Boundary terms in a cluster bound for the t–J–V model on a chain with four-rings and four sites per cell at n = 3/8

Spin-½ electrons move on an infinite one-dimensional lattice with sites A, B, C and D in each cell, and the operators c are projected so that no site is doubly occupied. Each cell's bonds, with the far end's cell offset in brackets, are of three types:
  α: A–D, B–C
  β: C–D
  γ: C–D(1), D–C(1)
Coordination numbers are 1 for A and B, and 4 for C and D.

  H = Σ_bonds [−t T_ij + V n_i n_j + J(S_i·S_j − (1/4) n_i n_j)],

with T_ij = Σ_σ (c†_iσ c_jσ + h.c.), n_i = n_i↑ + n_i↓ and S_i the spin at i. Here t = 1, V = 2 and J = 0.3. There are n = 3/8 electrons per site, or 3/2 per cell, and e is the ground-state energy per site.

Take the cluster C0 D0 A1 B1 C1 D1 C2 D2, with sites numbered 1 to 8 in that order. Sites are named by position, so B1 is site B of cell 1. Which equalities between the means of equivalent operators raise its lower bound on e most, starting from equal weights?

Bounds are rounded outwards (lower ones down, upper ones up). Gaps and percentages come from the printed numbers.

Averaging a ground state over the lattice's symmetries keeps its energy and gives equivalent terms equal means. The equivalent sites are A ~ B and C ~ D. So if a cluster operator h has the same total coefficient, for each type of term, as one cell of H − μ Σ n_i, then 4e − 1.5μ = ⟨h⟩, which is at least the lowest level λ of h over all sectors of particle number and Sᶻ. Each bound has its own best μ, and a cluster's means refer to a mixture of the lowest states of h with the right density. The cluster has the bonds α 36 45, β 12 56 78, γ 16 25 58 67. Equal weights give
  h = −(T_36 + T_45) − (1/3)(T_12 + T_56 + T_78) − 0.5(T_16 + T_25 + T_58 + T_67) + 0.3(S_3·S_6 + S_4·S_5) + 1.925(n_3 n_6 + n_4 n_5) + 0.1(S_1·S_2 + S_5·S_6 + S_7·S_8) + (77/120)(n_1 n_2 + n_5 n_6 + n_7 n_8) + 0.15(S_1·S_6 + S_2·S_5 + S_5·S_8 + S_6·S_7) + 0.9625(n_1 n_6 + n_2 n_5 + n_5 n_8 + n_6 n_7) − μ[(n_3 + n_4) + (1/3)(n_1 + n_2 + n_5 + n_6 + n_7 + n_8)],
and e ≥ −0.5923 at μ ≈ 0.08. The largest sector has 560 states. Some of the means that should agree are (uncertified)
  T_12 0.370, T_56 0.131;
  S_1·S_2 −0.004, S_5·S_6 −0.033;
  n_1 n_2 0.013, n_5 n_6 0.131;
  n_1 0.238, n_5 0.386.

Upper bounds come from trial states. Uncorrelated sites, filled at random, have energy 693/2048. A Fermi sea with one fixed spin direction on each site (a net spin of 0.19 per site) gives e ≤ −0.4132. Matrix-product states of bond dimension 16, 40 and 100 give e ≤ −0.4407, −0.4494 and −0.4531. A gap is the distance from a lower bound to −0.4531, relative to the energy 693/2048 + 0.4531 ≈ 0.7915 gained over the uncorrelated sites.

If operators F and G are equivalent in the lattice, a multiple of F − G may be added to h, and the best one forces ⟨F⟩ = ⟨G⟩. Below, operators are averaged over the permutations generated by (1 2)(3 4)(5 6)(7 8) and (1 7)(2 8). We write S_ij = ½ c†_i σ c_j + h.c. (σ being the Pauli matrices). For the five types of operator whose means disagree most, among simple ones on up to three orbitals, imposing just the most violated relation gives
  T_12 − T_56, with mean 0.239: e ≥ −0.5792;
  n_5 − n_1, with mean 0.148: e ≥ −0.5797;
  n_5 n_6 − n_1 n_2, with mean 0.118: e ≥ −0.5625;
  n_5 T_12 − n_1 T_56, with mean 0.095: e ≥ −0.5718;
  n_5 T_16 − n_1 T_25, with mean 0.090: e ≥ −0.5746.
Each step below makes such trials and keeps the best, reoptimizing all coefficients. An arrow is a translation, and ~ another symmetry.
step | F | G | their sites | ⟨F⟩, ⟨G⟩ before | both after | lower bound | its rise as a share of the starting gap
1 | n_5 n_6 | n_1 n_2 | C1 D1 → C0 D0 | 0.131, 0.013 | 0.056 | −0.5625 | 21%
2 | T_12 | T_56 | C0 D0 → C1 D1 | 0.418, 0.129 | 0.254 | −0.5479 | 10%
3 | n_5 | n_1 | C1 → C0 | 0.324, 0.241 | 0.312 | −0.5422 | 4.1%
4 | S_1·S_56 | S_5·S_12 | C0 C1 D1 ~ C1 C0 D0 | −0.032, −0.056 | −0.035 | −0.5341 | 5.8%
5 | n_1 T_56 | n_5 T_12 | C0 C1 D1 ~ C1 C0 D0 | 0.072, 0.062 | 0.068 | −0.5334 | 0.5%
6 | n_1 T_25 | n_5 T_16 | C0 D0 C1 ~ C1 C0 D1 | 0.122, 0.110 | 0.114 | −0.5327 | 0.5%
7 | S_1·S_26 | S_5·S_26 | C0 D0 D1 ~ C1 D0 D1 | −0.023, −0.030 | −0.027 | −0.5319 | 0.6%
8 | S_1·S_2 | S_5·S_6 | C0 D0 → C1 D1 | −0.015, −0.020 | −0.020 | −0.5318 | 0.1%

Steps 4, 5, 6 and 7 bring in operators that h did not contain. Rounded to three decimals, the final certificate, at μ = 0.129, adds to h
  1.179(n_5 n_6 − n_1 n_2) + 0.639(T_12 − T_56) + 0.886(n_5 − n_1) + 1.909(S_1·S_56 − S_5·S_12) + 0.39(n_1 T_56 − n_5 T_12) + 0.67(n_1 T_25 − n_5 T_16) + 0.747(S_1·S_26 − S_5·S_26) + 0.135(S_1·S_2 − S_5·S_6).
With 0, 1, 2, … electrons the lowest levels are about 0.00, −1.62, −2.320, −2.321, −2.321, −2.27, −2.307, 1.43, 8.37. The proved minimum gives e ≥ [−2.3207 + 0.129 × 1.5]/4 = −0.5318.

Optimizing the weights of H's terms imposes 4 relations and gives −0.5416. Whole families add to that:
family | more relations | lower bound | share of that gap closed
+ S_k·S_ij | 3 | −0.5328 | 10%
+ n_k T_ij | 3 | −0.5383 | 3.7%
+ n_k S_i·S_j | 3 | −0.5395 | 2.4%
+ n_k n_i n_j | 1 | −0.5404 | 1.4%
+ the families on up to three orbitals together | 10 | −0.5306 | 12%
The single families' largest mismatches at the optimized weights are S_1·S_56 −0.033 against S_5·S_12 −0.059; n_1 T_26 0.057 against n_5 T_26 0.028; n_1 S_2·S_5 −0.004 against n_5 S_1·S_6 −0.007; n_1 n_5 n_6 0.009 against n_1 n_2 n_5 0.006.
The last row took 0.4 s from a warm start, and the eight chosen relations reach 98% of its gain over their starting point.

The gap 0.0775 of the best bound splits among the terms of H by the difference of their uncertified means:
term | coefficient per site | mean in the bound | in the best trial state | part of the gap
T_ij on α bonds | −0.5 | 0.673 | 0.638 | 0.018
n_i n_j on α bonds | 0.9625 | 0.018 | 0.021 | 0.003
T_ij on β bonds | −0.25 | 0.260 | 0.301 | −0.010
n_i n_j on β bonds | 77/160 | 0.054 | 0.050 | −0.002
T_ij on γ bonds | −0.5 | 0.417 | 0.297 | 0.060
n_i n_j on γ bonds | 0.9625 | 0.044 | 0.051 | 0.007
Three smaller terms, not listed, make up 0.002.

Result: −0.5306 ≤ e ≤ −0.4531, a gap of 9.8%. The lower bound comes from adding the families on up to three orbitals together, by a separate certificate that is not shown. The best mean-field energy found, −0.4132, is too high by 0.0399 to 0.1174.